Cutting a C₁₁H₁₁ anion with one pentagon into fragments: lower bounds in the Hubbard model

The neutral parent is C₁₁H₁₁, with the SMILES [CH2]C(=C)C(C=C)=C1C=CC=C1. Its 11 carbons, numbered in that order, have one π orbital each, and the 11 bonds are 1–2–3, 4–5–6, 7–8–9–10–11, 2–4, 4–7 and 7–11. The Hamiltonian is H = −t Σ hᵢⱼ + U Σ nᵢ↑nᵢ↓, where hᵢⱼ = Σσ (c†ᵢσ cⱼσ + h.c.) hops along a bond. Here t = 1 and U = 6, so energies are in units of t.

We bound E₀, the lowest energy of this finite lattice model with 12 π electrons, using interacting pieces of at most six atoms.

Bounds are rounded outwards (lower ones down, upper ones up, after a tiny safety margin that can shift even round values). Gaps and percentages come from the printed numbers.

From above, the best determinant found, with Sᶻ = 1, gives 1.458 and a Lanczos vector of spin 1 over 213,444 determinants gives E₀ ≤ −0.164, with a hopping energy of −9.29. For a lower bound, put xᵢ = nᵢ − 1 and qᵢ = xᵢ²/2. Since Σxᵢ = 1, the on-site terms equal 6Σqᵢ + 3, and any multiple μ(Σxᵢ − 1) can be subtracted. If H is cut into pieces, E₀ is at least the sum of their lowest eigenvalues, each taken over all electron numbers N and spins S (Anderson's bound).

Start with the bonds. Each term is shared equally among those of the 11 pieces that contain it. Here μ = 3, which leaves a constant of 6. Like pieces share a row.

piece | how many | N, S | energy ≥
−h₁₂ + 6q₁ + 2q₂ − 3x₁ − x₂ | 2 | 3, 1/2 | −1.001
−h₂₄ + 2(q₂ + q₄) − (x₂ + x₄) | 2 | 2, 0 | −1.237
−h₄₅ + 2q₄ + 3q₅ − x₄ − (3/2)x₅ | 3 | 2, 0 | −1.125
−h₅₆ + 3q₅ + 6q₆ − (3/2)x₅ − 3x₆ | 1 | 3, 1/2 | −1.001
−h₈₉ + 3(q₈ + q₉) − (3/2)(x₈ + x₉) | 3 | 2, 0 or 3, 1/2 | −1.001

So E₀ ≥ 6 − 2×1.001 − 2×1.237 − 3×1.125 − 1.001 − 3×1.001 = −5.855. The pieces' ground states disagree: ⟨q₅⟩ is 0.122 in {4, 5} but 0.250 in {5, 6} (the symmetry-averaged trial state has 0.072). Moving a little of a term to the piece where it contributes the higher energy raises the sum.

The next table tunes the shares, then adds a free-electron piece that spans the whole graph (its minimum is −Σ|one-electron levels|), and then lets overlapping pieces trade terms Sᵢ·Sⱼ, xᵢxⱼ and longer hops that cancel in the sum. Each entry has its own tuned μ. A piece that lies inside a larger one is dropped. A linking piece is a bond that those rings miss, with its neighbours if that makes at most six.

pieces | how many | atoms in each | equal | tuned | free piece | trades | gap/hopping energy | seconds
bonds | 11 | 2 | −5.774 | −5.628 | −4.086 | −4.086 | 42% | 2.1
stars (an atom and its neighbours) | 8 | 3–4 | −1.682 | −1.149 | −1.149 | −1.137 | 10% | 3.9
connected triples | 14 | 3 | −2.552 | −2.005 | −1.999 | −1.883 | 19% | 4.9
pentagons with linking pieces | 4 | 5–6 | −1.513 | −0.608 | −0.608 | −0.529 | 3.9% | 25
connected sets of four | 20 | 4 | −2.538 | −0.944 | −0.944 | −0.811 | 7.0% | 13
bonds with all their neighbours | 8 | 4–6 | −1.732 | −0.712 | −0.712 | −0.551 | 4.2% | 28

For the pentagons with linking pieces, the three steps remove 67%, 0% and 6% of the equal shares' gap.

Here is a whole certificate on the pentagons with linking pieces, with the shares from the column “tuned” rounded. Here μ = 1.4, which leaves a constant of 4.4. A piece's slack is its mean in the trial state less its bound.

piece | copies | N, S | energy ≥ | slack
−(h₁₂ + h₂₃) − 0.8h₂₄ − 0.15h₄₅ − 0.25h₄₇ + 6(q₁ + q₃) + 5.65q₂ + 2.2q₄ + 0.25q₅ + 0.4q₇ − 1.4(x₁ + x₃) − 1.3x₂ − 0.5x₄ − 0.05x₅ − 0.2x₇ | 1 | 7, 1/2 | −1.422 | 0.127
−0.1h₂₄ − 0.7h₄₅ − 0.2h₄₇ − h₅₆ + 0.2q₂ + 1.8q₄ + 5.5q₅ + 6q₆ + 0.3q₇ − 0.05x₂ − 0.45x₄ − 1.25x₅ − 1.4x₆ − 0.15x₇ | 1 | 6, 0 | −1.010 | 0.118
−0.1h₂₄ − 0.15h₄₅ − 0.55h₄₇ − 0.4(h₇₈ + h₇,₁₁) + 0.15q₂ + 2q₄ + 0.25q₅ + 3.1q₇ + 0.95(q₈ + q₁₁) − 0.05x₂ − 0.45x₄ − 0.1x₅ − 0.9x₇ − 0.3(x₈ + x₁₁) | 1 | 7, 1/2 | −0.803 | 0.171
−0.6(h₇₈ + h₇,₁₁) − (h₈₉ + h₉,₁₀ + h₁₀,₁₁) + 2.2q₇ + 5.05(q₈ + q₁₁) + 6(q₉ + q₁₀) − 0.15x₇ − 1.1(x₈ + x₁₁) − 1.4(x₉ + x₁₀) | 1 | 6, 0 | −1.801 | 0.055

So E₀ ≥ 4.4 − 1.422 − 1.010 − 0.803 − 1.801 = −0.636. The slacks add up to 0.471, which is this certificate's gap up to rounding, and 36% of that lies in the piece on {2, 4, 5, 7, 8, 11}. The best entry in the table of all the cuts gives −0.529 ≤ E₀ ≤ −0.164.